Temple and Schur bounds for Fe₂Cr as a triangle

Sites 1, 3 are Fe³⁺ (s = 5/2); site 2 is Cr³⁺ (s = 3/2). H = Σ J Sᵢ·Sⱼ over 3 bonds (model values, cm⁻¹):
J = 36 on 1–3
J = 10 on 1–2
J = 8 on 2–3
Bound E(S), the lowest energy of total spin S, and find the ground state's spin.

Bounds are rounded outwards (lower ones down, upper ones up), and the terms of Schur's sum are rounded up. Errors and differences come from the printed numbers.

With S(…) summing spins, H is H₀ = 36 S₁·S₃ + 8 S(1,3)·S₂ plus V = 2 S₁·S₂. If S(1,3) has spin a, H₀ has Kambe's levels ε = 14 a(a+1) + 4 S(S+1) − 330. Also 2 S₁·S₂ ≥ −2×(3/2)×(5/2 + 1) = −10.5.

By Weyl, a sector's nth level is at least its nth ε − 10.5; ρ is this bound for n = 2. Its first Kambe state has ⟨H⟩ = η ≥ E, where each bond of V adds J × projection factors × the dot product of the groups it joins. V's squared elements w to other states follow from 6j symbols, and only nonzero ones are listed. Temple gives E ≥ η − Σw/(ρ − η) if η < ρ. The Schur complement gives E ≥ L if L < ρ and Σ w/(ε − 10.5 − L) ≤ η − L.

S = 3/2, 4 multiplets: a = 0 at ε = −315, 1 at −287, 2 at −231, 3 at −147.
  η = −315 + 0 = −315, and ρ = −297.5.
  To a = 1 at −287: w = 2²×175/16 = 43.75
  Temple: E ≥ −315 − 43.75/17.5 ≥ −317.50.
  Schur: L = −317.22 works, as 43.75/19.72 ≤ 2.219 ≤ 2.22.

S = 1/2, 2 multiplets: a = 1 at ε = −299, 2 at −243.
  η = −299 + 2×(1/2)×(−5/2) = −301.5, and ρ = −253.5.
  To a = 2 at −243: w = 2²×2 = 8
  Temple: E ≥ −301.5 − 8/48 ≥ −301.67.
  Schur: L = −301.67 works, as 8/48.17 ≤ 0.167 ≤ 0.17.

Diagonalization certifies −316.54929 ≤ E(3/2) ≤ −316.54928. Errors from that upper end, relative to η − E ≈ −315 + 316.54928 = 1.54928, with Schur and Ritz keeping the lowest Kambe states exactly:
  Weyl: ≥ −325.5 (578%)
  Temple: ≥ −317.50 (61%)
  1 state: ≥ −317.22 (43%), ≤ −315 (100%)
  2 states: ≥ −316.5509 (0.10%), ≤ −316.533 (1.1%)
  3 states: ≥ −316.54929 (<0.01%), ≤ −316.54926 (<0.01%)

For other spins Weyl gives E(5/2) ≥ −277.5 from a = 1, E(7/2) ≥ −193.5 from a = 2, E(9/2) ≥ −73.5 from a = 3, and no less for the rest. So S = 3/2 is lowest, by between −301.67 + 316.54928 = 14.87928 and −301.5 + 316.54929 = 15.04929 cm⁻¹.